The spin of five strongly repelling electrons on a six-site cluster with eight bonds

The six sites have one orbital each, and the eight bonds are 1–2–3–4–5–6, 1–6, 2–6 and 3–5. The Hamiltonian is H = −t Σ hᵢⱼ + U Σ nᵢ↑nᵢ↓, where hᵢⱼ = Σσ (c†ᵢσ cⱼσ + h.c.) hops along a bond. Here t = 1, so energies are in units of t.

This finite Hubbard model holds five electrons, and E(S) is its lowest energy with total spin S. Which spin does the ground state have at large U, and from which U on can that be proved?

Each U that suffices for the proof is rounded up, as are bounds marked ≤. Ratios come from the printed numbers.

The one-electron levels are −2.73205, −1.41421, 0, 0.73205, 1.41421 and 2. The fully polarized state fills the lowest five, for an energy of −2.0000 at any U. There is one hole, and the product of the matrix elements −t is negative around the loop through sites 1, 2 and 6, so Nagaoka's sign condition fails. Let T be the hopping, P project on states with no doubly occupied site, and Q = 1 − P. At U = ∞ only PTP is left.

S | multiplets in P | in Q | lowest of T | lowest of PTP
1/2 | 30 | 180 | −8.2925 | −2.6531
3/2 | 24 | 60 | −6.1463 | −2.4542
5/2 | 6 | 0 | −2.0000 | −2.0000

The doublet wins at U = ∞, and since that state feels no repulsion, its energy E* ≈ −2.6531 is an upper bound at every U. For another spin, let γ be the height of PTP above E*, and κ the depth of T below E*, so that Q(H − E*)Q ≥ U − κ. With B = QTP, the Schur complement shows that this spin lies above E* once U > κ + ‖B(PTP − E*)⁻¹B†‖, and more crudely once U > κ + ‖B‖²/γ. For S = 3/2 the crude value is about 3.4932 + 11.85/0.1989. Keeping all of QHQ gives the exact U at which the spin passes E*. Each value is rounded up and verified (<0.01 s in all), and covers every larger U. S = 5/2 has no states in Q, and stays above E*.

S | κ | γ | ‖B‖² | U that suffices: crude | with the resolvent | with all of QHQ
3/2 | 3.4932 | 0.1989 | 11.85 | 63.1 | 50.4 | 45.8

So the ground state is a doublet for every U ≥ 45.8. The crude test asks for 1.38 times that, and the resolvent for 1.10 times. The doublet's own energy is lower at finite U, and an upper bound found at one U holds for all smaller U. Using it in place of E* extends the proof a step at a time.

from U | E(1/2) ≤ | first other spin to reach it | proved down to U
45.8 | −2.9900 | 3/2 | 17.6
17.6 | −3.5091 | 3/2 | 8.5
8.5 | −4.3093 | 3/2 | 4.01
4.01 | −5.5263 | 3/2 | 1.03
1.03 | −7.3562 | none | 0

Together these prove S = 1/2 for all U ≥ 0. Uncertified values of E(S) − E*, for the spins that depend on U, are:

U | S = 1/2 | S = 3/2
1 | −4.728 | −2.890
2 | −3.973 | −2.386
5 | −2.494 | −1.404
10 | −1.440 | −0.714
20 | −0.758 | −0.271
50 | −0.309 | 0.018
100 | −0.155 | 0.117

Other electron numbers N < 6 go the same way.

N | E* | other S | κ | γ | ‖B‖² | U with the resolvent | with all of QHQ
2 | −4.5375 (S = 0) | 1 | −0.3912 | 0.3912 | 0.00 | 0 | 0
3 | −4.7421 (S = 1/2) | 3/2 | −0.5958 | 0.5958 | 0.00 | 0 | 0
4 | −4.2562 (S = 0) | 1 | 2.6221 | 0.5516 | 12.30 | 21.6 | 17.4
4 | the same | 2 | −0.8420 | 0.8420 | 0.00 | 0 | 0